Four neutrons in the 0f7/2 shell with pairing and a quadrupole force: bounds on the lowest I = 4 level

Four neutrons occupy one j = 7/2 orbit, a finite basis of 8 states, as in the simplest model of ⁴⁴Ca on a ⁴⁰Ca core. In MeV,
H = −2 n₀ − 0.47 n₂ + 0.33 n₄ + 0.33 n₆,
where n_J counts the pairs of angular momentum J = 0, 2, …, 6. The pair energies are those of a quadrupole–quadrupole attraction, rounded, with a further 1 MeV of attraction for J = 0. Bound E, the lowest of the two levels with total spin I = 4.

Bounds are rounded outwards (lower ones down, upper ones up), and the certificate's collected terms down. Gaps and percentages come from the printed numbers.

⟨H⟩ depends only on the mean n_J ≥ 0, so minimizing it under any conditions that every state obeys bounds E from below. There are 4·3/2 = 6 pairs, so E ≥ 6·(−2) = −12. Written as a sum over pairs, I² fixes X = 6 n₂ + 20 n₄ + 42 n₆ at I(I + 1) + 4·2·j(j + 1) = 20 + 126 = 146. These sum rules give −3.91, at n₀ = 53/21 and n₆ = 73/21.

The square of the rank-k multipole operator (k = 2, …, 7) can't be negative. Recoupled into pairs, it is G_k = 4 + 2 Σ R_k(J) n_J ≥ 0, with R_k(J) = −8{7/2 7/2 J; 7/2 7/2 k} (a 6j symbol). With v particles unpaired (the seniority), the quasi-spin Casimir gives n₀ = (4 − v)(6 − v)/16. The levels divide into 1 with v = 2 and 1 with v = 4, so n₀ ≤ 1/2.

Of these 7 inequalities the minimum violates four. Each step imposes the violated one that raises the bound most. Bounds come from the unrounded minima.
1. Imposing n₀ ≤ 1/2 gives E ≥ −1.08, at n₀ = 1/2, n₂ = 85/36 and n₆ = 113/36. In its place, G₃ (which was −4.6) would give −1.56, G₇ (which was −1.1) would give −2.48 and G₅ (which was −1.9) would give −3.09.
2. G₃ = 4 − (462 n₀ + 22 n₂ − 202 n₄ + 238 n₆)/231 is −0.459 there. Imposing G₃ ≥ 0 gives E ≥ −0.91, at n₀ = 1/2, n₂ ≈ 2.15, n₄ ≈ 0.344 and n₆ ≈ 3.01.
Now all 7 hold. For a certificate, subtract the conditions with rounded multipliers, collect terms, and give all 6 pairs the lowest coefficient:
H ≥ H − 0.641 (1/2 − n₀) − 0.367 G₃ − 0.0317 (X − 146)
≥ 2.839 − 0.625 n₀ − 0.626 n₂ − 0.625 n₄ − 0.624 n₆
≥ 2.839 − 6·0.626 ≥ −0.92. The unrounded certificate, which isn't printed, proves the stronger −0.91.
Leaving out one group at a time, the linear program falls to −1.40 without seniority and to −1.08 without the odd-rank G_k, and can spare the even-rank G_k.

Trial states in this sector bound E from above. The one of seniority 2, with n_J ≈ 0.50, 0.83, 2.50, 2.17, gives E ≤ 0.15. The best I = 4 vector in 5 determinants (20 ms), with n_J ≈ 0, 2.33, 1.00, 2.67, gives E ≤ 0.12. (A state of greatest G₂ does as well, to two decimals.) The best vector's excess of 1.04 MeV over −0.92 comes from the certificate's terms (multiplier times value in the unrounded state), led by 0.367·1.90 for G₃ (67%) and 0.641·0.500 for (1/2 − n₀) (31%). The other 2% is rounding and smaller terms.

For O of the form a†a†a† (T1) or a†a†a (T2), the three-body terms of O†O + OO† ≥ 0 cancel, which leaves 16 matrix conditions on the n_J, of size ≤ 4. Step 2 violates six, above all T2 at rank 1/2. That one implies −16 n₀ + 3 n₂ + 38 n₄ − 15 n₆ ≥ 0, where step 2 has −34, and this cut alone gives −0.52. With all 16, a minimum (uncertified) has n_J ≈ 0.50, 1.62, 1.21, 2.67.
conditions | E ≥ | gap | time
sum rules | −3.91 | 173% | <1 ms
linear program | −0.91 | 44% | 2 ms
+ T1 | −0.53 | 28% | 20 ms
+ T2 | −0.49 | 26% | 30 ms
Gaps to the upper bound are shares of the 2.33 MeV spread of the pair energies. So −0.49 ≤ E ≤ 0.12 MeV, with the lower bound from the T2 row, whose own certificate isn't printed.

Nearby spins have these numbers of levels, two lower bounds and upper bound.
I | levels | linear program | + T1, T2 | E ≤
0 | 1 | −2.19 | −2.19 | −2.18
2 | 2 | −1.36 | −0.66 | −0.65
4 | 2 | −0.91 | −0.49 | 0.12
5 | 1 | −0.16 | 0.36 | 1.07
6 | 1 | −0.21 | 0.14 | 0.15
8 | 1 | 1.06 | 1.59 | 1.60
The ground state lies at or below −2.18. Run on all 6 possible spins, the linear program proves that it has I = 0, the least bound among the rest being −1.36 at I = 2.